Proving the ground-state spin of a linear trimer of face-sharing t₂g ions with two electrons as the hopping varies

The cluster has nine orbitals and two electrons, with model parameters in eV:
- ions A and C: orbitals a, e and e′ at ε = 0, with a raised by 1; U = 2.5, J = 0.5
- ion B: orbitals a, e and e′ at ε = −0.5, with a raised by 1; U = 2.5, J = 0.5
Each atom has Σ εᵢnᵢ + U Σ nᵢ↑nᵢ↓, plus Kanamori's (U − 5J/2)nᵢnⱼ − 2J Sᵢ·Sⱼ + J(c†ᵢ↑c†ᵢ↓cⱼ↓cⱼ↑ + h.c.) for each pair of its orbitals. The hopping −t Σσ (c†ᵢσ cⱼσ + h.c.) has t = 0.6 for A(a)–B(a) and B(a)–C(a); t = −0.15 for A(e)–B(e), A(e′)–B(e′), B(e)–C(e) and B(e′)–C(e′).

Let H(λ) be this Hamiltonian with every hopping multiplied by λ. E(S) is the finite model's lowest energy with two electrons and total spin S. Which spin is lowest at each point of 1.6 ≤ λ ≤ 2.4?

Lower bounds are rounded down, intervals where the spin is proved are rounded inwards, and those that contain a crossing outwards. Percentages come from the printed intervals.

Values on a grid prove nothing in between, but each E is a minimum of functions linear in λ, and so is concave. It therefore lies above the chord through any two lower bounds, between their points, and below the straight line ⟨H(λ)⟩ of any one trial state, whose slope is that state's hopping energy per unit λ. The lower bounds below come from verified Cholesky factorizations (the numbers of multiplets are 45 for S = 0 and 36 for S = 1; 0.07 s in all), and the lines from the lowest state at each point, rounded upwards.

λ | E(0) ≥ | line above E(0) | E(1) ≥ | line above E(1)
1.6 | −0.8105 | −0.3178 − 0.3078λ | −0.9310 | −0.3281 − 0.3767λ
2 | −1.2031 | 1.9236 − 1.5632λ | −1.3087 | 0.7666 − 1.0375λ
2.19 | −1.5048 | 2.0089 − 1.6043λ | −1.5061 | 0.7728 − 1.0405λ
2.4 | −1.8438 | 2.0508 − 1.6227λ | −1.7249 | 0.779 − 1.0432λ

The lines above E(1) from λ = 1.6 and 2 meet at λ ≈ 1.65663, at a height of −0.9522. The rival chord, under E(0), is at −0.8661 there and clears both ends too, so S = 1 on that whole interval. Between λ = 2.4 and 2.19, the chord under E(1) minus the line 2.0508 − 1.6227λ above E(0) goes from 0.11878 to −0.003187, which gives S = 0 from 2.4 down to 2.196. The points were chosen one at a time, each near the middle of a long stretch that was still open. Using every interval's chords and the lines from its two ends, they decide this much:

point added | proved | share of the range left open
1.6 and 2.4 | S = 1 on (1.6, 1.92); S = 0 on (2.212, 2.4) | 37%
2 | S = 1 on (1.6, 2.186); S = 0 on (2.196, 2.4) | 1.3%
2.19 | S = 1 on (1.6, 2.1919); S = 0 on (2.1929, 2.4) | 0.13%

The triplet and the singlet cross somewhere in 2.1919 ≤ λ ≤ 2.1929. At λ = 2.19 their lines' slopes are −1.0405 and −1.6043, so raising λ favours the singlet.